Closed-form bounds for a benzenoid C₃₄H₂₀ hydrocarbon of eight rings in the Hubbard model

The molecule is C₃₄H₂₀, with the SMILES c1ccc2c(c1)c1ccccc1c1c2c2ccccc2c2c3ccccc3c3ccccc3c21. Its 34 carbons, numbered in that order, have one π orbital each, and the 41 bonds are 1–2–3–4–5–6, 7–8–…–34, 1–6, 4–14, 5–7, 7–12, 13–34, 15–20, 21–34, 22–27 and 28–33. The Hamiltonian is H = −t Σ hᵢⱼ + U Σ nᵢ↑nᵢ↓, where hᵢⱼ = Σσ (c†ᵢσ cⱼσ + h.c.) hops along a bond. Here t = 1 and U = 12, so energies are in units of t.

We bracket E₀, the lowest energy of this finite lattice model with 34 π electrons, from the bond graph and its spectrum. Working figures are rounded, while bounds come from interval arithmetic.

Bounds are rounded outwards (lower ones down, upper ones up), and working figures to the nearest. Gaps and percentages come from the printed bounds.

The graph is bipartite, with the 17 atoms 1, 3, 5, 8, 10, 12, 14, 16, 18, 20, 22, 24, 26, 28, 30, 32 and 34 on one sublattice and 17 on the other, so by Lieb's theorem the ground state has spin 0. Its adjacency matrix A has no zero eigenvalues, and the eigenvalues are ±x, where y = x² solves y¹⁷ − 41y¹⁶ + 758y¹⁵ − … − 4356 = 0. So x = 2.66892, 2.41470, 2.17843, 1.98273, 1.95325, 1.72572, 1.54502, 1.31342, 1.31135, 1.28303, 1.11894, 1 (twice), 0.80101, 0.75944, 0.62993 and 0.48050. Dropping the repulsion gives E₀ ≥ −2Σx ≥ −48.333.

At half filling the repulsion equals 6Σ(nᵢ − 1)². Give each atom all of its repulsion and half of each hop. Its d neighbours act as one orbital with hopping √d/2, so that star's lowest energy is 3 − √(9 + d). With 20 of degree 2 and 14 of degree 3, E₀ ≥ −20×0.3167 − 14×0.4642 = −12.8328.

Langer and Mattis's bound splits H − 102 by spin, into two copies of Tσ + 3Σsᵢ(nᵢσ − ½), where Tσ is one spin's hopping and sᵢ = 2nᵢ,−σ − 1 = ±1 is conserved. With s the diagonal matrix of those signs, each is at least −½tr√(A² + 9 − 3(As + sA)). Changing sign on one sublattice reverses only the last term, so by concavity it can be dropped:
E₀ ≥ 102 − tr√(A² + 9) ≈ 102 − 2(4.0154 + 3.8511 + 3.7075 + 3.5960 + 3.5798 + 3.4609 + 3.3745 + 3.2749 + 3.2741 + 3.2628 + 3.2019 + 2×3.1623 + 3.1051 + 3.0946 + 3.0654 + 3.0382) = −12.4536, and the certified bound is E₀ ≥ −12.454.

For upper bounds, let the two spins fill the negative levels of −A with opposite staggered potentials ±Δ. At Δ = 5.8, with ω = √(x² + Δ²), each eigenvalue ±x contributes −x²/ω to the hopping energy and Δ/ω to the total staggered moment.

x | eigenvalues | ω | x²/ω | Δ/ω
2.66892 | 2 | 6.38460 | 1.11567 | 0.90844
2.41470 | 2 | 6.28258 | 0.92809 | 0.92319
2.17843 | 2 | 6.19561 | 0.76595 | 0.93615
1.98273 | 2 | 6.12954 | 0.64136 | 0.94624
1.95325 | 2 | 6.12006 | 0.62339 | 0.94770
1.72572 | 2 | 6.05129 | 0.49214 | 0.95847
1.54502 | 2 | 6.00226 | 0.39770 | 0.96630
1.31342 | 2 | 5.94685 | 0.29008 | 0.97531
1.31135 | 2 | 5.94640 | 0.28919 | 0.97538
1.28303 | 2 | 5.94022 | 0.27712 | 0.97639
1.11894 | 2 | 5.90695 | 0.21196 | 0.98189
1.00000 | 4 | 5.88558 | 0.16991 | 0.98546
0.80101 | 2 | 5.85505 | 0.10958 | 0.99060
0.75944 | 2 | 5.84951 | 0.09860 | 0.99154
0.62993 | 2 | 5.83411 | 0.06802 | 0.99415
0.48050 | 2 | 5.81987 | 0.03967 | 0.99659

The hopping energy is −13.37668, and the moment per atom is m = 0.967015. Each atom's double occupancy is (1 − mᵢ²)/4, and uneven moments only lower the total, so this spin-density wave's repulsion is at most 102(1 − m²) ≈ 6.61796, and E₀ ≤ −6.758. A self-consistent unrestricted determinant reaches −6.762.

A product of singlets puts the six-electron ground state on the hexagons {1, 2, 3, 4, 5, 6}, {7, 8, 9, 10, 11, 12}, {13, 14, 15, 20, 21, 34}, {22, 23, 24, 25, 26, 27} and {28, 29, 30, 31, 32, 33} (at most −1.3998 each) and the two-electron one on 16–17 and 18–19 (6 − √40 = −0.3246 each). The other nine bonds average to zero, so E₀ ≤ −7.648.

With the product of singlets, −12.454 ≤ E₀ ≤ −7.648, a gap of 63% of that state's binding energy from separate atoms. Redoing the closed-form constructions at other U, with Δ retuned (to 0, the free determinant, for U ≤ 2), gives:

U | E₀ ≥ | ≤ spin-density wave | ≤ product of singlets | gap to the best of these
0.5 | −44.315 | −44.082 | −39.907 | 0.53%
1 | −40.746 | −39.832 | −36.128 | 2.3%
2 | −34.794 | −31.332 | −29.519 | 11%
4 | −26.390 | −18.798 | −20.000 | 32%
8 | −17.161 | −10.005 | −11.184 | 53%
16 | −9.690 | −5.093 | −5.793 | 67%